Spectral gap of a quantum graph with 14 vertices and 17 wires

The wires are AB, BE, DF, DG, FI, HN of length 1; AC, AK, CL, GH, GM, IJ of length 2; BI, CD, DE, EH, FJ of length 4. The Hamiltonian is −d²/dx², with ψ continuous and outgoing slopes that add up to zero at each vertex, so λ₁ = 0. Bound the gap λ₂. Does deleting a wire raise it or lower it?

Bounds are rounded outwards (lower ones down, upper ones up). Percentages and ratios come from the printed bounds.

Cutting AK, CL, GM or HN disconnects the graph, so rearrangement compares it only with an interval of the same length 38 (Nicaise): λ₂ ≥ π²/1444 ≥ 0.00683.

From above, take ψ linear on each wire, with A = 8, B = 4, C = 10, D = −2, E = 2, F = −6, G = −3, H = −2, I = −6, J = −9, K = 9, L = 12, M = −4, N = −2.

wire | ℓ | ∫ψ′² | ∫ψ | ∫ψ²
AB | 1 | 16 | 6 | 112/3
AC | 2 | 2 | 18 | 488/3
AK | 2 | 1/2 | 17 | 434/3
BE | 1 | 4 | 3 | 28/3
BI | 4 | 25 | −4 | 112/3
CD | 4 | 36 | 16 | 112
CL | 2 | 2 | 22 | 728/3
DE | 4 | 4 | 0 | 16/3
DF | 1 | 16 | −4 | 52/3
DG | 1 | 1 | −5/2 | 19/3
EH | 4 | 4 | 0 | 16/3
FI | 1 | 0 | −6 | 36
FJ | 4 | 9/4 | −30 | 228
GH | 2 | 1/2 | −5 | 38/3
GM | 2 | 1/2 | −7 | 74/3
HN | 1 | 0 | −2 | 4
IJ | 2 | 9/2 | −15 | 114
all | 38 | 473/4 | 13/2 | 3599/3

With its mean removed, λ₂ ≤ (473/4)/(3599/3 − (13/2)²/38) = 53922/546541 ≤ 0.09867.

On all such functions, ∫ψ′² − 0.096∫ψ² has the diagonal (1.84, 2.058, 0.994, 2.18, 1.212, 2.058, 1.84, 1.526, 1.526, 0.558, 0.436, 0.436, 0.436, 0.968) and the off-diagonals −1.016 for ℓ = 1, −0.532 for ℓ = 2 and −0.314 for ℓ = 4. Of its pivots 1.84, 1.50, 0.783, 2.05, 0.396, 1.46, 0.996, 0.696, −0.753, 1.77, 0.172, 0.033, 0.144, 0.096, one is negative, so these functions' gap exceeds 0.096. The rest of a general ψ vanishes at the vertices, adds its energy without a cross term, and costs at least π²/16. By Cauchy–Schwarz, 1/λ₂ ≤ 1/0.096 + 16/π², so λ₂ ≥ 0.08307. Dividing the wires into equal elements, the same two arguments give:

length | nodes | lower | upper | width/upper | time
1 | 35 | 0.09203 | 0.09291 | 0.95% | 2 ms
1/2 | 73 | 0.09215 | 0.09238 | 0.25% | 3 ms
1/4 | 149 | 0.092185 | 0.092240 | 0.060% | 10 ms
1/8 | 301 | 0.092193 | 0.092207 | 0.015% | 60 ms

On a wire of length ℓ, a solution of energy k² is fixed by its end values, which allows an exact count. The number of levels below k² is Σ⌊kℓ/π⌋ plus the number of negative Gaussian pivots of the vertex matrix with diagonal Σ cot kℓ and off-diagonals −1/sin kℓ.

Here every kℓ is below π, so only the pivots count.

k | pivots, A to N | count
0.30363 | 6.07, 4.91, 2.55, 6.68, 1.22, 4.71, 3.14, 1.85, −5.02, 4.16, 0.544, 0.039, 0.098, 0.013 | 1
0.30364 | 6.07, 4.91, 2.55, 6.68, 1.22, 4.71, 3.14, 1.85, −5.03, 4.16, 0.544, 0.038, 0.094, −0.0054 | 2

The count alone gives 0.0921911 ≤ λ₂ ≤ 0.0921973, and its lower bound is 13 times the first one. The elements' best lower bound is sharper, so in all 0.092193 ≤ λ₂ ≤ 0.0921973.

Deleting a wire removes both a connection and some length. The same count is repeated for each wire that lies on a loop.

deleted | trial ψ at its vertices | new λ₂ ≥ | new λ₂ ≤ | change of midpoint
CD | 10, −2 | 0.059203 | 0.059204 | −36%
BI | 4, −6 | 0.064542 | 0.064543 | −30%
AB | 8, 4 | 0.034289 | 0.034290 | −63%
DE | −2, 2 | 0.086310 | 0.086311 | −6.4%
DF | −2, −6 | 0.028671 | 0.028672 | −69%
EH | 2, −2 | 0.081426 | 0.081428 | −12%
FJ | −6, −9 | 0.10129 | 0.10130 | +9.9%
IJ | −6, −9 | 0.090036 | 0.090037 | −2.3%
AC | 8, 10 | 0.061774 | 0.061775 | −33%
BE | 4, 2 | 0.049227 | 0.049228 | −47%
DG | −2, −3 | 0.032658 | 0.032659 | −65%
GH | −3, −2 | 0.065285 | 0.065286 | −29%
FI | −6, −6 | 0.088087 | 0.088088 | −4.5%

Among these, the largest rise is 9.9%, for FJ, and the largest fall is 69%, for DF.